Casimir bounds for Mn₁₀ as a 10-site fragment of the triangular lattice

All 10 sites are Mn²⁺ (s = 5/2). H = Σ J Sᵢ·Sⱼ over 15 bonds (model values, cm⁻¹):
J = 3 on 1–2, 1–3, 2–3, 4–5, 5–6, 6–7, 8–9, 8–10, 9–10
J = 2 on 3–4, 3–5, 6–8, 7–8
J = 1 on 4–6, 5–7
Bound E₀, the lowest of its 6.0×10⁷ energies, by splitting H into solvable pieces.

Bounds, including those in the coupled state's steps, are rounded outwards (lower ones down, upper ones up). Gaps, the slack and its shares come from the printed numbers.

If H is a sum of pieces, E₀ is at least the sum of their lowest eigenvalues. S(A) sums the spins on the sites A, so S(A)² = Σ s(s+1) + 2Σ Sᵢ·Sⱼ. Two such spins of sizes a and b, coupled to c (written a ⊗ b → c), have S(A)·S(B) = [c(c+1) − a(a+1) − b(b+1)]/2. Images are under the 8 symmetries generated by (9 10), (1 2) and (1 9)(2 10)(3 8)(4 7)(5 6).

Minimizing each bond, E₀ ≥ −9×3×(5/2)×(5/2 + 1) − 4×2×(5/2)×(5/2 + 1) − 2×(5/2)×(5/2 + 1) = −323.75. That would need S₃·S(1,2,4,5) = −4×8.75 = −35, below its minimum −27.5.

A star is a site with some of its neighbours. A linear program shares the couplings among stars:
  0.5 S₃·S(1,2,4,5) ≥ −0.5×(5/2)×(10 + 1) = −13.75; likewise S₈·S(6,7,9,10)
  S₅·S(3,4,6,7) ≥ −(5/2)×(10 + 1) = −27.5; likewise S₆·S(4,5,7,8)
  0.5 S₅·S(3,4,6) ≥ −0.5×(5/2)×(15/2 + 1) = −10.625; likewise S₆·S(5,7,8)
  1.5 S₁·S(2,3) ≥ −1.5×(5/2)×(5 + 1) = −22.5; likewise S₂·S(1,3), S₉·S(8,10) and S₁₀·S(8,9)
  S₃·S(1,2) ≥ −(5/2)×(5 + 1) = −15; likewise S₈·S(9,10)
  1.5 S₄·S(3,5) ≥ −1.5×(5/2)×(5 + 1) = −22.5; likewise S₇·S(6,8)
Pairs in several pieces get their full J: 2×1.5 = 3 on 1–2; 1.5 + 1 + 0.5 = 3 on 1–3, 4–5; 1.5 + 0.5 = 2 on 3–4; 1 + 2×0.5 = 2 on 3–5; 2×1 + 2×0.5 = 3 on 5–6 (and pairs equivalent by symmetry). So E₀ ≥ −2×13.75 − 2×27.5 − 2×10.625 − 4×22.5 − 2×15 − 2×22.5 = −268.75. No weights do better: ⟨Sᵢ·Sⱼ⟩ = −7.5 on 1–2, 1–3, 2–3, 8–9, 8–10, 9–10; −6.25 on 3–4, 3–5, 4–6, 5–6, 5–7, 6–8, 7–8; −8.75 on 4–5, 6–7 obeys all such inequalities at this energy. But it makes S(1,2,3)² = 26.25 + 2×(−3×7.5) = −18.75, below its minimum 0.75.

Adding triangles:
  1.5 S(1,2,3)² ≥ 1.5×(1/2)×(3/2) = 1.125; likewise S(8,9,10)²
  S(3,4,5)² ≥ (1/2)×(3/2) = 0.75; likewise S(6,7,8)²
  0.5 S(4,5,6)² ≥ 0.5×(1/2)×(3/2) = 0.375; likewise S(5,6,7)²
  S₅·S₆ ≥ −(5/2)×(5/2 + 1) = −8.75
Pairs in several pieces get their full J: 2 + 1 = 3 on 4–5; 3×1 = 3 on 5–6 (and pairs equivalent by symmetry). Subtract the squares' s(s+1) terms, 18×8.75 = 157.5. So E₀ ≥ 2×1.125 + 2×0.75 + 2×0.375 − 8.75 − 157.5 = −161.75. Bicliques such as S(3,6)·S(4,5) gain nothing.

S(A)², S(B)² and S(A)·S(B) commute, so mixed pieces are solvable too, bonded or not:
  2 S₃·S(1,2,4,5) + (1/2) S(1,2,4,5)² is least at 5/2 ⊗ 5 → 5/2: 2×(−15) + (1/2)×30 = −15 [2 images]
  −S(1,2)·S(4,5) + (1/2) S(1,2)² + (1/3) S(4,5)² is least at 5 ⊗ 5 → 10: −25 + (1/2)×30 + (1/3)×30 = 0 [2 images]
  (7/6) S(4,7)·S(5,6) + (1/6) S(4,7)² + (3/2) S(5,6)² is least at 5 ⊗ 2 → 3: (7/6)×(−12) + (1/6)×30 + (3/2)×6 = 0
  (1/2) S(1,2,3)² ≥ (1/2)×(1/2)×(3/2) = 3/8; likewise S(8,9,10)²
  −(1/6) S₄·S(6,7) + (1/12) S(6,7)² is least at 5/2 ⊗ 2 → 9/2: −(1/6)×5 + (1/12)×6 = −1/3 [2 images]
Pairs in several pieces get their full J: 3×1 = 3 on 1–2; 2 + 1 = 3 on 1–3; 1 − 1 = 0 on 1–4, 1–5; 7/6 + 1 + 2/3 + 1/6 = 3 on 4–5; 7/6 − 1/6 = 1 on 4–6; 1/3 − 2×1/6 = 0 on 4–7 (and pairs equivalent by symmetry). Subtract the squares' s(s+1) terms, 14×(35/4) = 245/2. So E₀ ≥ −2×15 + 2×3/8 − 2×1/3 − 245/2 = −1829/12.

Any state's mean energy bounds E₀ from above. A collinear state with 2, 5, 8 down frustrates 1–3, 3–4, 4–6, 6–7, 9–10 and gives −6×18.75 − 3×12.5 − 6.25 + 6.25 + 12.5 + 3×18.75 = −81.25. In a coupled state Sᵢ acts as gᵢS(A) (projection theorem), with g = 1 at first. Joining A to B adds the energy K times the product S(A)·S(B), where K = Σ J gᵢgⱼ over the bonds between them:
  S₁ with S₂, 5/2 ⊗ 5/2 → 2: product (6 − 8.75 − 8.75)/2 = −5.75, K = 3, energy −17.25; g scales by 1/2 and 1/2.
  S(1,2) with S₃, 2 ⊗ 5/2 → 1/2: product (0.75 − 6 − 8.75)/2 = −7, K = 2×3×(1/2) = 3, energy −21; g scales by (6 − 7)/0.75 = −4/3 and 7/3.
  S(1,2,3) with S₄, 1/2 ⊗ 5/2 → 2: product (6 − 0.75 − 8.75)/2 = −1.75, K = 2×(7/3) = 14/3, energy −49/6; g scales by (0.75 − 1.75)/6 = −1/6 and 7/6.
  S(1,2,3,4) with S₆, 2 ⊗ 5/2 → 9/2: product (24.75 − 6 − 8.75)/2 = 5, K = 1×(7/6) = 7/6, energy 35/6; g scales by (6 + 5)/24.75 = 4/9 and 5/9.
  S(1,2,3,4,6) with S₅, 9/2 ⊗ 5/2 → 2: product (6 − 24.75 − 8.75)/2 = −13.75, K = 2×(−14/81) + 3×(14/27) + 3×(5/9) = 233/81, energy < −39.5524; g scales by (24.75 − 13.75)/6 = 11/6 and −5/6.
  S(1…6) with S₇, 2 ⊗ 5/2 → 3/2: product (3.75 − 6 − 8.75)/2 = −5.5, K = 1×(−5/6) + 3×(55/54) = 20/9, energy −110/9; g scales by (6 − 5.5)/3.75 = 2/15 and 13/15.
  S₉ with S₁₀, 5/2 ⊗ 5/2 → 2: product (6 − 8.75 − 8.75)/2 = −5.75, K = 3, energy −17.25; g scales by 1/2 and 1/2.
  S(1…7) with S(9,10), 3/2 ⊗ 2 → 7/2: product (15.75 − 3.75 − 6)/2 = 3, K = 0, energy 0; g scales by (3.75 + 3)/15.75 = 3/7 and 4/7.
  S(1…7,9,10) with S₈, 7/2 ⊗ 5/2 → 1: product (2 − 15.75 − 8.75)/2 = −11.25, K = 2×(11/189) + 2×(13/35) + 2×3×(2/7) = 2432/945, energy −608/21.
So E₀ ≤ −2×17.25 − 21 − 49/6 + 35/6 − 39.5524 − 110/9 − 608/21 < −138.56, with S = 1.

method | certified E₀ | relative gap to −144.97
15 bonds | ≥ −323.75 | 123%
+ 56 stars | ≥ −268.75 | 85%
+ 6 triangles | ≥ −161.75 | 12%
+ 3 bicliques | ≥ −161.75 | 12%
9 pieces as above | ≥ −152.42 | 5.1%
best mixed pieces found (0.8 s) | ≥ −152.39 | 5.1%
SDP, ⟨O†O⟩ ≥ 0 for O linear in the spins (17 moments, <0.1 s) | ≥ −163.21 | 13%
SDP, O quadratic (290 moments, 0.2 s) | ≥ −146.95 | 1.4%
collinear | ≤ −81.25 | 44%
coupled | ≤ −138.56 | 4.4%
matrix-product state (80 multiplets kept, S = 2, 4 s) | ≤ −144.97 | 0

Uncertified ⟨Sᵢ·Sⱼ⟩, averaged over images, in the matrix-product state (coupled state in brackets): −5.75 (−5.75) on 1–2, −3.30 (−3.36) on 1–3, −3.92 (−4.13) on 3–4, −2.00 (0.86) on 3–5, −5.05 (−6.37) on 4–5, −0.04 (5.21) on 4–6, −5.61 (−7.64) on 5–6. The last split's slack, −144.97 + 152.42 = 7.45, divides among its pieces by how far their means in that state (from unrounded correlations) exceed their minima:
piece | mean | minimum | share with images
−S(1,2)·S(4,5) + 0.5 S(1,2)² + (1/3) S(4,5)² | 1.44 | 0 | 39%
(7/6) S(4,7)·S(5,6) + (1/6) S(4,7)² + 1.5 S(5,6)² | 1.75 | 0 | 23%
2 S₃·S(1,2,4,5) + 0.5 S(1,2,4,5)² | −14.31 | −15 | 19%
0.5 S(1,2,3)² | 0.77 | 0.375 | 11%
−(1/6) S₄·S(6,7) + (1/12) S(6,7)² | −0.01 | −1/3 | 9%
Rounding makes the shares total 101%.